Local energies of the spin-1 Ising J₁–J₂ chain with a field along x

Each site n ∈ ℤ has a spin Sₙ of length 1 (ħ = 1), and

H = Σₙ [SᶻₙSᶻₙ₊₁ + 0.5 SᶻₙSᶻₙ₊₂ − 0.5 Sˣₙ].

Bound the ground-state energy per site, e, by Barta's inequality with Jastrow functions.

Bounds are rounded outwards (lower ones down, upper ones and ⟨H⟩ up), but a fraction's decimal after ≈ is rounded to the nearest. Gaps come from the printed bounds.

No off-diagonal element in the z basis is positive. The ground state is then nonnegative, so for any ψ > 0, e is an average of the local energy Hψ/ψ per site over configurations, and at least its minimum. For spins of length s and z component m, put ψ = φ Π √binomial(2s, s + m). A step from m to m ± 1 then contributes s ∓ m in place of a square root. In patterns, +, 0 and − are m = 1, 0 and −1.

For φ = 1 the local energy is 1 on the repeated pattern +, −0.5 on 0, −0.25 on +0, −1 on +− and −0.75 on ++0−, and a search of all patterns finds nothing lower than −1.

For φ = Πₙ u^((Sᶻₙ)²) v^(SᶻₙSᶻₙ₊₁), lowering Sᶻₙ multiplies φ by u^(−2Sᶻₙ + 1) v^(−Sᶻₙ₋₁ − Sᶻₙ₊₁) (with the values before the move).

pattern | local energy | at u = 7/5, v = 1/2
+ | 1.5 − 0.5u⁻¹v⁻² | 0.0714
0 | −0.5u | −0.7000
+0 | 0.25 − 0.25u⁻¹ − 0.125(uv⁻² + uv²) | −0.6723
+− | −0.5 − 0.5u⁻¹v² | −0.5893
+0− | −0.5 − (1/3)u⁻¹v − (1/6)u | −0.8524
++−− | −0.5 − 0.5u⁻¹ | −0.8571
+0+−0− | −1/6 − (1/3)u⁻¹v − (1/12)(uv⁻² + uv²) | −0.7815

Each piece of the local energy depends on at most three consecutive spins, so a configuration is a path through overlapping words, and the lowest is a cycle. The table shows a few, including the lowest from a search of them all, the pattern ++−−, so e ≥ −6/7 ≈ −0.8571.

For φ = Πₙ u^((Sᶻₙ)²) v^(SᶻₙSᶻₙ₊₁) w^(SᶻₙSᶻₙ₊₂), lowering Sᶻₙ multiplies φ by u^(−2Sᶻₙ + 1) v^(−Sᶻₙ₋₁ − Sᶻₙ₊₁) w^(−Sᶻₙ₋₂ − Sᶻₙ₊₂).

pattern | local energy | at u = 6/5, v = 3/5, w = 5/7
+ | 1.5 − 0.5u⁻¹v⁻²w⁻² | −0.7685
0 | −0.5u | −0.6000
+0 | 0.25 − 0.25u⁻¹w⁻² − 0.125(uv⁻² + uv²) | −0.6290
+− | −0.5 − 0.5u⁻¹v²w⁻² | −0.7940
++− | −0.5 − (1/3)u⁻¹ − (1/6)u⁻¹v²w² | −0.8033
+0− | −0.5 − (1/3)u⁻¹vw − (1/6)u | −0.8190

With words of five spins, the search finds no cycle below the pattern +0−, so e ≥ −86/105 ≈ −0.8190.

For φ = Πₙ u^((Sᶻₙ)²) v^(SᶻₙSᶻₙ₊₁) w^(SᶻₙSᶻₙ₊₂) t^(SᶻₙSᶻₙ₊₃), lowering Sᶻₙ multiplies φ by u^(−2Sᶻₙ + 1) v^(−Sᶻₙ₋₁ − Sᶻₙ₊₁) w^(−Sᶻₙ₋₂ − Sᶻₙ₊₂) t^(−Sᶻₙ₋₃ − Sᶻₙ₊₃).

pattern | local energy | at u = 7/6, v = 7/13, w = 10/13, t = 8/7
+ | 1.5 − 0.5u⁻¹v⁻²w⁻²t⁻² | −0.4126
0 | −0.5u | −0.5833
+0 | 0.25 − 0.25u⁻¹w⁻² − 0.125(uv⁻²t⁻² + uv²t²) | −0.5525
+− | −0.5 − 0.5u⁻¹v²w⁻²t² | −0.7743
+0− | −0.5 − (1/3)u⁻¹vwt⁻² − (1/6)u | −0.7851
++−+−− | −0.5 − (1/6)(u⁻¹t² + u⁻¹w²t⁻² + u⁻¹v²t⁻²) | −0.7830
++0++−−0−− | 0.1 − 0.2(u⁻¹v⁻¹ + u⁻¹wt⁻¹) − 0.05(uv⁻²w⁻²t² + uv²w²t⁻²) | −0.78551

With words of seven spins, the search finds no cycle below the pattern ++0++−−0−−, so e ≥ −0.7856.

A matrix-product state of bond dimension 32 gives e ≤ −0.747. Each row below optimizes one factor for every product of z components of its type and of even degree. The factors printed above were simplified, so a row of the same type can do better. A gap is the distance to −0.747 as a fraction of |e| ≈ 0.747.

products | factors | e ≥ | gap | some lowest patterns | ⟨H⟩ in ψ | time
one site | 1 | −0.972 | 30% | +−0 | −0.471 | 0.01 s
pairs, distance ≤ 1 | 2 | −0.849 | 14% | +−0, ++−−, +0+−0− | −0.653 | 0.02 s
pairs, distance ≤ 2 | 3 | −0.818 | 9.5% | +, +−, ++− | −0.696 | 0.02 s
pairs, distance ≤ 3 | 4 | −0.785 | 5.1% | +−, +−0, ++−+−− | −0.728 | 0.03 s
pairs, distance ≤ 4 | 5 | −0.780 | 4.4% | +−, +−0, ++−+−− | not computed | 0.2 s
degree ≤ 4, distance ≤ 2 | 8 | −0.796 | 6.6% | +, +−, ++0 | −0.705 | 0.03 s
degree ≤ 4, distance ≤ 3 | 17 | −0.763 | 2.1% | +−0, ++−+−−, +0−0+− | −0.7377 | 0.2 s

So local energies and that state give −0.763 ≤ e ≤ −0.747. The lower bound comes from the optimized factors of the row “degree ≤ 4, distance ≤ 3”, by a separate certificate that is not printed. For comparison, locally translation-invariant density matrices on four spins give e ≥ −0.764 (0.2 s).